Barta bounds for the 1sσ level of BH⁵⁺ at R = 0.6

An electron in ℝ³ has H = −½Δ − 5/r_A − 1/r_B in atomic units, with A and B fixed 0.6 apart. With ξ = (r_A+r_B)/0.6 and η = (r_B−r_A)/0.6, 1sσ is f(ξ)g(η), where f has no node and g has no node. We enclose its energy E without any integral.

Bounds are rounded outwards (lower ones down, upper ones up). Gaps come from the printed bounds.

The atomic ψ = exp(−5r_A) has Hψ/ψ = −25/2 − 1/r_B, which has no floor. With both cusps, exp(−5r_A − r_B) has Hψ/ψ = −13 − 5cos θ, where AB subtends θ at the electron, so −18 ≤ E ≤ −8.

For E = −(50/9)p², 2r_Ar_B(H−E) acts on fg as the sum of
X = −(ξ²−1)∂² − 2ξ∂ + p²(ξ²−1) − 3.6ξ and Y = −(1−η²)∂² + 2η∂ + p²(1−η²) − 2.4η.
X's lowest eigenvalue α and Y's lowest β grow with p and cancel at 1sσ, so α + β ≥ 0 at some p proves E ≥ −(50/9)p². By Barta's inequality they lie within the ranges of Xf/f and Yg/g for positive trial functions.

From below, take p = 1.602, t = (ξ−1)/(ξ+1) in [0,1), and f = (ξ+1)^(0.124) e^(−1.602ξ)h(t). Then Xf/f has the term (3.204×1.124 − 3.6)ξ ≥ 0.001296, and the rest is −0.5213 − 0.0154t − [t(1−t)²h″ + (1 − 8.16t + 0.752t²)h′]/h. Put h = exp(∫v dt) with v = 0.002. That makes the rest
−0.5233 + 0.0009t − 0.0015t² − (4×10⁻⁶)t³,
whose turning and end values are −0.5233 at t = 0, −0.5231 at 0.31 and −0.5239 at 1. Adding the ξ term's 0.001296, α ≥ −0.523.
Put g = exp(∫v dη) with v = 1.307 + 0.263η − 0.107η². Then Yg/g = 2.5664 − 2.4η − 2.5664η² − (1−η²)(1.9712 + 0.4735η − 0.2105η² − 0.0563η³ + 0.0114η⁴) + 2η(1.307 + 0.263η − 0.107η²)
= 0.5952 − 0.2595η + 0.1414η² + 0.3158η³ − 0.2220η⁴ − 0.0563η⁵ + 0.0114η⁶,
whose turning and end values are 0.5260 at η = −1, 0.7110 at −0.56, 0.5247 at 0.52, 0.5341 at 0.86 and 0.5260 at 1. So β ≥ 0.524, α + β ≥ 0.001, and E ≥ −(50/9)(1.602)² ≥ −14.258. Here and below, coefficients are shown rounded, but each step and value uses the exact ones.

From above, take p = 1.59, and f = (ξ+1)^(0.13) e^(−1.59ξ). Then Xf/f has the term (3.18×1.13 − 3.6)ξ ≤ −0.0066, and the rest is −0.5434 − 0.0169t, which runs from −0.5434 at t = 0 to −0.5603 at 1. Adding the ξ term's −0.0066, α ≤ −0.550.
Put g = exp(∫v dη) with v = 1.36 + 0.15η − 0.05η². Then Yg/g = 2.5281 − 2.4η − 2.5281η² − (1−η²)(1.9996 + 0.308η − 0.1135η² − 0.015η³ + 0.0025η⁴) + 2η(1.36 + 0.15η − 0.05η²)
= 0.5285 + 0.012η − 0.115η² + 0.223η³ − 0.116η⁴ − 0.015η⁵ + 0.0025η⁶,
whose turning and end values are 0.0800 at η = −1, 0.5289 at 0.06, 0.5259 at 0.47, 0.5271 at 0.75 and 0.5200 at 1. So β ≤ 0.529, α + β ≤ −0.021, and E ≤ −(50/9)(1.59)² ≤ −14.04.

At p = 1.602, α's floor −0.523 becomes −0.536 without the coefficient 0.002. At p = 1.602, β's floor 0.524 becomes −2.09 without the coefficient 1.307, 0.00 without the coefficient 0.263 and 0.31 without the coefficient −0.107. Without (ξ+1)^(0.124), Xf/f would fall like −0.396ξ and give no bound.

Tuning p and the polynomials in the two exponents, of the listed degrees in t and η, gives these bounds on E. It starts from a fit to the finite-difference results below. The slack is how far the floors lie under α and β at the true p.
degrees | lower | upper | gap/(−E) | slack under α, β | time
0, 0 | −46.2 | −5.5 | 287% | 0.01, 3 | 4 ms
0, 1 | −18.1 | −13.9 | 30% | 0.01, 0.5 | 50 ms
1, 2 | −14.55 | −14.11 | 3.1% | 0.0002, 0.08 | 0.1 s
1, 3 | −14.243 | −14.159 | 0.59% | 0.0002, 0.01 | 0.1 s
2, 4 | −14.188 | −14.172 | 0.11% | 3×10⁻⁶, 0.002 | 0.1 s
3, 6 | −14.17865 | −14.17830 | 0.0025% | <10⁻⁶, 3×10⁻⁵ | 0.2 s
4, 8 | −14.178538 | −14.178488 | 0.00035% | <10⁻⁶, 6×10⁻⁶ | 0.2 s

Finite differences, uncertified, give E ≈ −14.1785 and α = −β ≈ −0.5337. At degree 3, the best Yg/g touches its floor at −1.00 (weight 0.04), 0.52 (weight 0.61) and 1.00 (weight 0.35), the weights being the Lagrange multipliers of the search for the highest floor. As a distribution these have ⟨η⟩ = 0.63 and ⟨η²⟩ = 0.55, against the true 0.65 and 0.54.